Sums of squares for a spin-½ chain with XXZ, XZX and ZZ terms

Each site n ∈ ℤ has a spin ½, with Pauli matrices Xₙ, Yₙ, Zₙ, and

H = Σₙ [XₙXₙ₊₁Zₙ₊₂ + 2 XₙZₙ₊₁Xₙ₊₂ + 0.5 ZₙZₙ₊₁].

Bound the ground-state energy per site, e, by writing H as a constant plus squares.

Bounds are rounded outwards (lower ones down, upper ones up), but values after ≈ are rounded to the nearest. Gaps come from the printed numbers.

Term by term, e ≥ −3.5. Anticommuting terms do better: (X₁X₂Z₃ + 0.5Z₂Z₃ + 2X₃Z₄X₅)² = 5.25, so e ≥ −√5.25 ≥ −2.292.

A square A†A has a nonnegative mean, and a Pauli string's lies in [−1, 1]. Write ≃ for equality once summed over translates.
A = 9 + 2Z₁Z₂ + 8X₁Z₂X₃ + 4X₂X₃Z₄ has A†A = 165 + 36Z₁Z₂ + 144X₁Z₂X₃ + 72X₂X₃Z₄ ≃ 165 + 36Z₁Z₂ + 72X₁X₂Z₃ + 144X₁Z₂X₃.
The summand of H is then ≃ (1/72) A†A − 55/24, so e ≥ −55/24 ≈ −2.2917. That does no better than the anticommuting sets.

Matrix-product states of bond dimension χ give e ≤ −2.002 (χ = 2), −2.130 (χ = 4) and −2.135 (χ = 8 to 32). The best product state found has −1.222, which puts the correlation energy at about 0.913. Gaps to −2.135 below are fractions of that.

A semidefinite program finds the best squares built from all strings, of limited length, in a window of sites, with leftover terms of H bounded by their size:

most factors | most sites spanned | window | strings | e ≥ | gap | time
1 | 1 | 4 | 13 | −3.5 | 150% | 0.01 s
1 | 1 | 12 | 37 | −3.5 | 150% | 0.02 s
2 | 2 | 4 | 40 | −2.2912 | 17% | 0.02 s
2 | 2 | 10 | 112 | −2.271 | 15% | 0.09 s
2 | 3 | 6 | 100 | −2.234 | 11% | 0.07 s
3 | 3 | 4 | 112 | −2.242 | 12% | 0.05 s
3 | 3 | 6 | 208 | −2.232 | 11% | 0.4 s
2 | 3 | 10 | 184 | −2.202 | 7.3% | 0.5 s
3 | 3 | 8 | 304 | −2.165 | 3.3% | 3 s
3 | 4 | 6 | 397 | −2.232 | 11% | 2 s

So −2.165 ≤ e ≤ −2.135. The lower bound comes from the row (3, 3, 8), by a separate certificate that is not printed. The row (2, 3, 10) falls from −2.202 to −2.231 when the squares may not use XₙXₙ₊₁ anywhere, −2.231 without XₙYₙ₊₁, −2.224 without YₙXₙ₊₁, −2.221 without Zₙ, −2.217 without ZₙZₙ₊₂, −2.206 without Xₙ, −2.204 without XₙZₙ₊₁ and −2.204 without ZₙXₙ₊₁. Other strings, which it uses no more than these, were not tested.

uncertified mean | best row's optimum | trial state
XₙXₙ₊₁Zₙ₊₂ | −0.299 | −0.230
XₙZₙ₊₁Xₙ₊₂ | −0.914 | −0.937
ZₙZₙ₊₁ | −0.077 | −0.065